(s + p)⊗t₁ᵤ pseudo-Jahn–Teller model: second level of a sector

A level |s⟩ (σz = −1) and three degenerate levels |i⟩ (σz = +1) are mixed by three degenerate vibrations aᵢ. Their number of quanta, N = Σaᵢ†aᵢ, has no cut-off, and in units of one quantum
H = N + 0.5σz + 0.8Σᵢ(|s⟩⟨i| + |i⟩⟨s|)(aᵢ + aᵢ†).
Enclose the second-lowest eigenvalue E among the states that H connects to |s⟩ with no quanta.

Bounds are rounded outwards (lower ones down, upper ones up). Gaps come from the printed numbers.

Rotations and reflections leave one state for each N: (Σaᵢ†²)ʲ on the starting state for N = 2j, and Σaᵢ†|i⟩⟨s| on that for N = 2j+1. Raising an |s⟩ state gives Σaᵢaᵢ† = N + 3 as the squared norm, and lowering it gives N. In this chain d(n) = ⟨n|H|n⟩ and β(n) = ⟨n−1|H|n⟩², counting sites from 0.
d(2j) = 2j − 0.5, β(2j) = 0.64(2j).
d(2j+1) = (2j+1) + 0.5 = 2j + 1.5, β(2j+1) = 0.64(2j+3).
Thus d = −0.5, 1.5, 1.5, 3.5, 3.5, 5.5, 5.5, 7.5, … and β = 0, 1.92, 1.28, 3.2, 2.56, 4.48, 3.84, 5.76, ….

For any weight q > 0, a link can lower the energy by at most qψ(n)² + (β/q)ψ(n−1)², by a completed square. So H ≥ diag R, with R(n) = d(n) − q(n) − β(n+1)/q(n+1) and q(0) = 0. For the tail, q(2j) = 0.5(2j) and q(2j+1) = 0.5(2j+3) give
R(2j) = 2j − 0.5 − 0.5(2j) − 1.28 = j − 1.78,
R(2j+1) = 2j + 1.5 − 0.5(2j+3) − 1.28 = j − 1.28.
Beyond site 8, R(n) ≥ R(9) = 2.72 ≥ x = −0.012, so there the pivots of H − x, eliminated inwards by p(n) = d(n) − x − β(n+1)/p(n+1), are at least q(n). From q(9) = 5.5, rounding down:
p(8): 7.512 − 7.04/5.5 → 6.232
p(7): 7.512 − 5.12/6.232 → 6.69
p(6): 5.512 − 5.76/6.69 → 4.651
p(5): 5.512 − 3.84/4.651 → 4.686
p(4): 3.512 − 4.48/4.686 → 2.555
p(3): 3.512 − 2.56/2.555 → 2.51
p(2): 1.512 − 3.2/2.51 → 0.237
p(1): 1.512 − 1.28/0.237 → −3.889
p(0): −0.488 + 1.92/3.889 → 0.005
With one negative pivot, Sylvester's law of inertia allows at most one level below x, so E ≥ −0.012.

Cutting the chain after site 8 can only raise each level (Ritz). At x = −0.01, rounding up:
p(8): 7.51 → 7.51
p(7): 7.51 − 5.12/7.51 → 6.829
p(6): 5.51 − 5.76/6.829 → 4.667
p(5): 5.51 − 3.84/4.667 → 4.688
p(4): 3.51 − 4.48/4.688 → 2.555
p(3): 3.51 − 2.56/2.555 → 2.509
p(2): 1.51 − 3.2/2.509 → 0.235
p(1): 1.51 − 1.28/0.235 → −3.936
p(0): −0.49 + 1.92/3.936 → −0.002
Two are negative, so E < −0.01.

Likewise, with more digits and enough sites to converge, for levels 1 to 3:
level | uncoupled | lower | upper
1 | −0.5 | −1.3551 | −1.3550
2 | 1.5 | −0.0109 | −0.0108
3 | 1.5 | 1.4022 | 1.4023
Levels 1 and 2 stay at least 1.34 apart.

Levels 1 to 3 have the mean spacing D ≈ 1.38. Each row is a separate certificate, whose pivots keep more digits than the worked ones.
last site kept | lower (pivots) | upper (chain cut there) | gap/D | time
1 | −0.78 (tail) | 2.21 | 2.2 | 2 ms
2 | −0.28 (tail) | 0.87 | 0.83 | 4 ms
4 | −0.05 | 0.06 | 0.080 | 3 ms
6 | −0.0126 | −0.0085 | 0.0030 | 3 ms
9 | −0.0109009 | −0.0108952 | 4.1e-6 | 3 ms
11 | −0.010898233 | −0.010898199 | 2.5e-8 | 3 ms
(tail): set by the least R further out.

The uncertified eigenvector's largest weights are 47% on site 2, 24% on site 3 and 16% on site 0, with ⟨N⟩ ≈ 2.15 and ⟨σz⟩ ≈ −0.447.